Bazley's projection for a perturbed oscillator in four dimensions

(a) A particle in four dimensions has H = −∇² + V with V = V₀ + P, V₀ = r² and P = 4/r⁴ (ħ²/2m = 1). E₀ is its lowest energy with angular momentum ℓ = 3. Bound E₀ from below using only matrix elements of 1/P.
(b) As in (a), with V₀ = 4r².

Bounds are rounded outwards (lower ones down, upper ones up). Gaps and percentages come from the rounded numbers as printed.

(a) Writing ψ = r³Yf(r), with Y a spherical harmonic, makes f a radial function in 10 dimensions, with ∇²f = f″ + 9f′/r and weight r⁹.

With V₀ alone the levels are eₙ = 4n + 10, so E₀ ≥ 10. As P > 0, Cauchy–Schwarz gives P ≥ Σ|φᵢ⟩(M⁻¹)ᵢⱼ⟨φⱼ| over the first few eigenfunctions, with Mᵢⱼ = (φᵢ, φⱼ/P). This leaves all other levels unmoved. Here 1/P = r⁴/4. In units of ‖φ₀‖², integrals are averages over e^(−r²), with ⟨rⁿ⁺²⟩/⟨rⁿ⟩ = (n + 10)/2.

Start with φ₀ = e^(−r²/2):
  M₀₀ = ⟨r⁴/4⟩ = 15/2
The lowest level moves to 10 + 2/15 = 152/15, which is under e₁ = 14 and so bounds E₀.

Add φ₁ = (1 − r²/5)e^(−r²/2), of energy 14 and squared norm 1/5:
  M₀₁ = ⟨r⁴/4 − r⁶/20⟩ = 15/2 − 21/2 = −3
  M₁₁ = ⟨r⁴/4 − r⁶/10 + r⁸/100⟩ = 15/2 − 21 + 84/5 = 33/10
On this span the operator is diag(e) + M⁻¹diag(‖φ‖²) = [[1072/105, 4/105], [4/21, 296/21]]. Its characteristic equation 315E² − 7656E + 45328 = 0 has no root below 10.207, which is under e₂ = 18 and so bounds E₀.

Add φ₂ = (1 − 2r²/5 + r⁴/30)e^(−r²/2), of energy 18 and squared norm 1/15:
  M₀₂ = ⟨r⁴/4 − r⁶/10 + r⁸/120⟩ = 15/2 − 21 + 14 = 1/2
  M₁₂ = ⟨r⁴/4 − 3r⁶/20 + 17r⁸/600 − r¹⁰/600⟩ = 15/2 − 63/2 + 238/5 − 126/5 = −8/5
  M₂₂ = ⟨r⁴/4 − r⁶/5 + 17r⁸/300 − r¹⁰/150 + r¹²/3600⟩ = 15/2 − 42 + 476/5 − 504/5 + 42 = 19/10
On this span the operator is diag(e) + M⁻¹diag(‖φ‖²) = [[2153/210, 1/15, 1/70], [1/3, 298/21, 1/21], [3/14, 1/7, 253/14]]. Its characteristic equation 2205E³ − 93744E² + 1294713E − 5796128 = 0 has no root below 10.246, which is under e₃ = 22 and so bounds E₀.

Upper bound. Take f = r²φ with φ = e^(−2r²/3). Averaging over the normalized φ², ⟨rⁿ⁺²⟩/⟨rⁿ⟩ = 3(n + 10)/8, so ⟨r²⟩ = 15/4, ⟨r⁴⟩ = 135/8 and ⟨r⁶⟩ = 2835/32. Then
  norm = ⟨r⁴⟩ = 135/8
  kinetic = ⟨16r⁶/9 − 16r⁴/3 + 4r²⟩ = 315/2 − 90 + 15 = 165/2
  potential = ⟨r⁶ + 4⟩ = 2835/32 + 4 = 2963/32
and E₀ ≤ (165/2 + 2963/32)/(135/8) = 5603/540 < 10.376.

So 10.246 ≤ E₀ ≤ 10.376, a gap of 43% of the shift that P causes (0.300). Numerically (uncertified) E₀ ≈ 10.3000. On the same scale the lower bounds 10.000, 10.133, 10.207 and 10.246 miss it by 100%, 56%, 31% and 18%, and the upper by 25%.

(b) With V₀ alone the levels are eₙ = 2(4n + 10), so E₀ ≥ 20. Here 1/P = r⁴/4. In units of ‖φ₀‖², integrals are averages over e^(−2r²), with ⟨rⁿ⁺²⟩/⟨rⁿ⟩ = (n + 10)/4.

Start with φ₀ = e^(−r²):
  M₀₀ = ⟨r⁴/4⟩ = 15/8
The lowest level moves to 20 + 8/15 = 308/15, which is under e₁ = 28 and so bounds E₀.

Add φ₁ = (1 − 2r²/5)e^(−r²), of energy 28 and squared norm 1/5:
  M₀₁ = ⟨r⁴/4 − r⁶/10⟩ = 15/8 − 21/8 = −3/4
  M₁₁ = ⟨r⁴/4 − r⁶/5 + r⁸/25⟩ = 15/8 − 21/4 + 21/5 = 33/40
On this span the operator is diag(e) + M⁻¹diag(‖φ‖²) = [[2188/105, 16/105], [16/21, 596/21]]. Its characteristic equation 315E² − 15504E + 186256 = 0 has no root below 20.82, which is under e₂ = 36 and so bounds E₀.

Upper bound. Take f = r²φ with φ = e^(−19r²/15). Averaging over the normalized φ², ⟨rⁿ⁺²⟩/⟨rⁿ⟩ = 15(n + 10)/76, so ⟨r²⟩ = 75/38, ⟨r⁴⟩ = 3375/722 and ⟨r⁶⟩ = 354375/27436. Then
  norm = ⟨r⁴⟩ = 3375/722
  kinetic = ⟨1444r⁶/225 − 152r⁴/15 + 4r²⟩ = 1575/19 − 900/19 + 150/19 = 825/19
  potential = ⟨4r⁶ + 4⟩ = 354375/6859 + 4 = 381811/6859
and E₀ ≤ (825/19 + 381811/6859)/(3375/722) < 21.20.

So 20.82 ≤ E₀ ≤ 21.20, a gap of 34% of the shift that P causes (1.11). Numerically (uncertified) E₀ ≈ 21.110. On the same scale the lower bounds 20.00, 20.53 and 20.82 miss it by 100%, 52% and 26%, and the upper by 8.1%.